Relaxation rate of a facilitated spin chain with additive rates

In equilibrium the sites of an infinite chain independently hold 0 or 1, with probabilities 1/4 and 3/4. Site i is redrawn at a rate equal to the number of the sets {i − 2, i − 1}, {i − 1, i + 1}, {i − 1, i + 2} and {i + 1, i + 2} that hold only 1's. Bound the generator's gap Δ.

All bounds are rounded outwards (lower ones down, upper ones up). The percentage width comes from the printed bounds.

Minus the generator is H = Σhᵢ, where hᵢ = g(1 − average over site i), and the rate g depends on the context, which is written with a dot for that site. A site with 11 on its right is always mobile, so that string can spread to free any site, and only constants are invariant.

On 2 free sites (in parentheses) between fixed ones, the slowest blocks of H are
00(00,01,10,11)11 (and 1 more with this spectrum): [[3,−3,0,0], [−1,4,0,−3], [0,0,9,−9], [0,−1,−3,4]]/4, characteristic polynomial x(8x³ − 40x² + 53x − 18), eigenvalues 0, 0.527, 1.38, 3.09
00(01,10,11)10 (and 2 more with this spectrum): [[3,0,−3], [0,3,−3], [−1,−1,2]]/4, eigenvalues 0, 3/4, 5/4
01(00,01,10,11)10: [[3,0,−3,0], [0,9,0,−9], [−1,0,7,−6], [0,−3,−2,5]]/4, characteristic polynomial x(x − 2)(4x² − 16x + 9), eigenvalues 0, (4 − √7)/2, 2, (4 + √7)/2
11(00,01,10,11)00: [[3,0,−3,0], [0,6,0,−6], [−1,0,4,−3], [0,−2,−1,3]]/4, characteristic polynomial x(16x³ − 64x² + 75x − 24), eigenvalues 0, 0.523, 1.35, 2.13
11(00,01,10,11)01: [[3,0,−3,0], [0,6,0,−6], [−1,0,7,−6], [0,−2,−2,4]]/4, characteristic polynomial x(8x³ − 40x² + 59x − 24), eigenvalues 0, 0.671, 1.70, 2.63

On 3 free sites, the slowest blocks of H are
00(000,001,010,011,100,101,110,111)11 (and 1 more with this spectrum): [[3,−3,0,0,0,0,0,0], [−1,4,0,−3,0,0,0,0], [0,0,9,−9,0,0,0,0], [0,−1,−3,7,0,0,0,−3], [0,0,0,0,6,−3,−3,0], [0,0,0,0,−1,10,0,−9], [0,0,0,0,−1,0,13,−12], [0,0,0,−1,0,−3,−4,8]]/4, eigenvalues 0, 0.344, 0.748, 1.40, 1.55, …
00(001,010,011,100,101,110,111)10 (and 2 more with this spectrum): [[3,0,−3,0,0,0,0], [0,3,−3,0,0,0,0], [−1,−1,5,0,0,0,−3], [0,0,0,3,0,−3,0], [0,0,0,0,9,0,−9], [0,0,0,−1,0,7,−6], [0,0,−1,0,−3,−2,6]]/4, characteristic polynomial x(4x − 3)(512x⁵ − 4224x⁴ + 12448x³ − 16152x² + 8964x − 1701), eigenvalues 0, 0.406, 0.702, 3/4, 1.68, …
11(000,001,010,011,100,101,110,111)00: [[3,0,0,0,−3,0,0,0], [0,6,0,0,0,−6,0,0], [0,0,6,0,0,0,−6,0], [0,0,0,12,0,0,0,−12], [−1,0,0,0,4,0,−3,0], [0,−2,0,0,0,8,0,−6], [0,0,−2,0,−1,0,6,−3], [0,0,0,−4,0,−2,−1,7]]/4, eigenvalues 0, 0.340, 0.699, 1.09, 1.35, …

Upper bounds. A test function Σₓe^(ikx)uₓ gives Δ ≤ f/S, its Dirichlet form over its variance, per site. Below, [w] is 1 where the string w occurs and 0 elsewhere. For u = [000000] at k = 0, f sums probability × rate × |change|² over one direction of each move that contributes: 00000(1→0)11 27/65536 × 1/4 × 1; 11(1→0)00000 27/65536 × 1/4 × 1. S is the Fourier sum of the covariances at all distances, and both come from unrounded values. The best few distinct bounds from each length of string, with k the best multiple of π/2 or π/3 for each u:
u | mean | covariance at distance 0, 1, … | k | S | f | Δ ≤
[0] | 1/4 | 3/16 | 0 | 3/16 | 27/64 | 9/4
[00] | 1/16 | 15/256, 3/256 | 0 | 21/256 | 81/1024 | 27/28
[01] | 3/16 | 39/256, −9/256 | π | 57/256 | 459/1024 | 153/76
[000] | 1/64 | 63/4096, 15/4096, 3/4096 | 0 | 99/4096 | 27/2048 | 6/11
[001] | 3/64 | 183/4096, −9/4096, −9/4096 | π/2 | 201/4096 | 81/1024 | 108/67
[0000] | 1/256 | 255/65536, 63/65536, 15/65536, 3/65536 | 0 | 417/65536 | 27/8192 | 72/139
[00000] | 1/1024 | 0.000976, 0.000243, 0.0000601, 0.0000143, … | 0 | 1695/1048576 | 27/32768 | 288/565
[000000] | 1/4096 | 0.000244, 0.0000610, 0.0000152, 3.76×10⁻⁶, … | 0 | 6813/16777216 | 27/131072 | 384/757
Optimizing u on 2, 3, 7, 9 sites (2, 4, 64, 256 parameters, 0.4 s) gives Δ ≤ 0.959, 0.517, 0.329, 0.304 at k = 0.

Lower bounds. Let εₘ be the least nonzero level of m consecutive terms with the worst fixed boundary. Terms more than 2 apart commute, so their products are ≥ 0, and ‖h‖ ≤ 4. Squaring the block and adding its translates, as Knabe did, then gives Δ ≥ (mεₘ − 2² × 4)/(m − 2), which no length below makes positive. More flexibly, a semidefinite program makes Σᵢⱼhᵢhⱼ/(m − |i − j|) − γΣhᵢ/m + Y⊗1 − 1⊗Y ≥ 0 on the block, where Y acts on the excited states of m − 1 terms, within each class of strings that they connect. Over all translates Y cancels and only distant products are missing, so H² ≥ γH and Δ ≥ γ.
m | largest matrix | εₘ ≥ | that boundary | unknowns in Y | γ | seconds
3 | 8 | 0.3398 | 11…00 | 62 | fails (≈ −0.086) | 0.04
4 | 16 | 0.2564 | 11…00 | 333 | 0.0938 | 0.1
5 | 32 | 0.2142 | 11…00 | 1551 | 0.120 | 1
6 | 64 | 0.1895 | 11…00 | 6840 | 0.122 | 61
7 | 128 | 0.1740 | 11…00 | – | not run | 0.09
8 | 256 | 0.1634 | 11…00 | – | not run | 0.5

What mattered at m = 5. Each version of that inequality is limited by a worst block state (uncertified), whose products at distance 0, 1, … add up to about the best γ, in units of its energy. With Y = 0 it has 7, 13, 26, 35, 19% of its energy on successive terms, whereas Y forces equal shares.
version | % of its energy in the leading contexts | products by distance | γ
Y = 0 | 11·00: 81, 11·10: 13, 11·01: 3, 11·11: 2, the rest: 1 | 1.221, −0.637, −0.789, 0.056, 0.002 | none
no products beyond distance 2 | 11·00: 69, 00·11: 13, 11·10: 6, 11·01: 4, the rest: 8 | 1.2045, −0.6760, −0.4654 | 0.0631
full | 11·00: 72, 00·11: 17, 11·10: 4, 11·01: 3, the rest: 4 | 1.121, −0.660, −0.366, 0.024, 0.002 | 0.120

So 0.122 ≤ Δ ≤ 0.304, a width of 60% of the upper bound.